The lowest S level of four bosons on a centre of charge 18: Temple's bound with correlated Gaussians

Four identical spinless bosons of unit mass and charge −1 move around a fixed charge Z = 18. In the continuum and in atomic units, H = Σᵢ(pᵢ²/2 − 18/rᵢ) + Σᵢ<ⱼ 1/rᵢⱼ. The sector S has L = 0 and even parity, with multiplets at E₁ ≤ E₂ ≤ …. Enclose E₁.

Bounds and ranges are rounded outwards (lower ends down, upper ends up), with c and η rounded up, and ρ − U down. The tables' gaps and shares come from the printed numbers.

Without repulsion S begins with 1s⁴ at −648; 1s³2s at −526.5. With hydrogenic orbitals of charge ζ, the repulsion in 1s⁴ S is, in Slater integrals, 6F⁰(1s,1s) = (15/4)ζ ≤ 3.7500ζ. So E₁ ≤ (2)(ζ² − 36ζ) + 3.7500ζ, or −582.257 at ζ = 17.06. Temple's inequality needs a proved ρ ≤ E₂ above the trial energy U, and −526.5 already qualifies. Bazley's inequality 1/r₁₂ ≥ P(P r₁₂ P)⁻¹P gives solvable Hamiltonians below H, where P projects on pairs from a set of hydrogenic and compact Slater-type orbitals. All omitted orbitals of each l are lowered to the first of them (marked ≥) and feel no repulsion, so the lowest state that uses one is infinitely degenerate, and caps every bound.
orbitals | states | cap (core + omitted orbitals) | E₁ ≥ | E₂ ≥
no repulsion | – | – | −648 | −526.5
1s–2s | 5 | S + ≥3s at −478.59 | −597.22 | −491.97
1s–2s + 5 compact | 104 | S + ≥3s at −472.19 | −585.04 | −484.35
1s–2s + 14 compact | 1795 | S + ≥3s at −471.66 | −583.94 | −482.93
1s–3s, 2p + 25 compact | 18485 | S + ≥4s at −463.60 | −583.58 | −482.51
We take ρ = −482.51.

Let ψ be a normalized sum of Gaussians exp(−Σ aᵢⱼ rᵢ·rⱼ), projected on S. Put U = ⟨H⟩, R = (H − U)ψ and σ = ‖R‖. No spectrum lies between E₁ and ρ, so ⟨(H − E₁)(H − ρ)⟩ ≥ 0, which is Temple's E₁ ≥ U − σ²/(ρ − U). Gaussians lack cusps, so it can pay to discount R at high momenta. Inserting a weight 1/(H + c) > 0 replaces σ² by (ρ + c)⟨R,(H + c)⁻¹R⟩. Split H into kinetic and potential energy, T + V. In this sector H ≥ −583.58, so a dilation gives 0.71T + V ≥ −583.58/0.71. Hence H + c ≥ 0.29(T + 40) for c = 834 ≥ 0.29 × 40 + 583.58/0.71. As (ρ + c)/0.29 ≤ 1220, the weighted bound is E₁ ≥ U − 1220η/(ρ − U), for any η ≥ ⟨R,(T + 40)⁻¹R⟩. In ball arithmetic, with gaps relative to a binding energy of about 130:
Gaussians | U | ρ − U | σ² | Temple | η | weighted | its gap | seconds
1 | −547.98 | 65.4 | 117000 | −2337 | 31.5 | −1136 | 452% | 0.05
8 | −582.49 | 99.9 | 23400 | −817 | 0.276 | −585.87 | 2.6% | 0.6
30 | −582.7695 | 100 | 4800 | −630.8 | 0.00592 | −582.8418 | 0.056% | 3.6
80 | −582.77522 | 100 | 1370 | −596.5 | 2.32×10⁻⁴ | −582.77806 | 0.0022% | 16
200 | −582.775417 | 100 | 207 | −584.85 | 2.52×10⁻⁵ | −582.775725 | 0.00024% | 74
450 | −582.7754325 | 100 | 158 | −584.36 | 9.49×10⁻⁶ | −582.775549 | 0.000090% | 340

To get η, use 1/(T + 40) ≤ 2.61 Σ t·exp(−tT) over t = 0.01, 0.001, …. For three of the bases, here is ⟨R,exp(−tT)R⟩ with its rounded share of the sum. At all smaller t it's replaced by σ².
t | eight Gaussians | 80 Gaussians | 450 Gaussians
0.01 | 0.491 (4.6%) | 2.06×10⁻⁴ (2.3%) | 4.70×10⁻⁶ (1.3%)
0.001 | 28.2 (27%) | 0.0125 (14%) | 8.51×10⁻⁴ (23%)
10⁻⁴ | 407 (38%) | 0.317 (36%) | 0.0152 (42%)
10⁻⁵ | 2010 (19%) | 2.33 (26%) | 0.0706 (19%)
10⁻⁶ | 9220 (8.7%) | 11.1 (12%) | 0.238 (6.5%)
10⁻⁷ | – | 43.8 (4.9%) | 0.737 (2.0%)
10⁻⁸ | – | 232 (2.6%) | 2.41 (0.66%)
the rest | 23400 (2.5%) | 1370 (1.7%) | 158 (4.8%)

The last bound loses 1220 × 9.49×10⁻⁶/100 = 1.16×10⁻⁴, where Temple's loses 158/100 = 1.58. Down the ladder the residual's effective kinetic energy σ²/η runs 3700, 85000, 810000, 5.9×10⁶, 8.2×10⁶, 1.7×10⁷, against ⟨T⟩ ≈ 583. The earlier U lie 1.1, 1.0, 1.0, 0.92 and 0.62 times their η above the last U, whereas the bound has to allow for an error of 12.2η. The weighted bound first beats the comparison's −583.58 at 30 Gaussians. Choosing the share of T and c afresh, the last gap would be 0.00014% with ρ = −526.5, 0.000095% with ρ = −491.97, 0.000090% with ρ = −484.35, 0.000090% with ρ = −482.93 and 0.000090% if ρ reached −482.01, a separate upper bound on E₂.

Thus −582.775549 ≤ E₁ ≤ −582.7754325, with the lower bound from the weighted column at 450 Gaussians. The S continuum starts at the lowest S level of three bosons, which a separate calculation puts in [−453.05447, −453.05442]. So E₁ is bound by 129.72096 to 129.72113. By Eckart, at most (U − E₁)/(ρ − E₁) ≤ 1.17×10⁻⁴/100 ≤ 1.2×10⁻⁶ of ψ's weight is in other levels. Uncertified, ψ has ⟨rᵢ⟩ = 0.08892, ⟨rᵢⱼ⟩ = 0.1306, ⟨1/rᵢ⟩ = 17.063 and ⟨1/rᵢⱼ⟩ = 10.49, so ⟨V⟩ = −72 × 17.063 + 6 × 10.49 ≈ −1166.

The same method at other charges:
Z | ρ without repulsion | ρ with Bazley's | Gaussians | U | η | weighted
4 | −26 | −17.54 | 450 | −19.2743896 | 1.01×10⁻⁶ | −19.2744114
6 | −58.5 | −44.96 | 450 | −51.7726252 | 1.69×10⁻⁶ | −51.7726506
10 | −162.5 | −138.81 | 450 | −164.7738417 | 3.16×10⁻⁶ | −164.7738865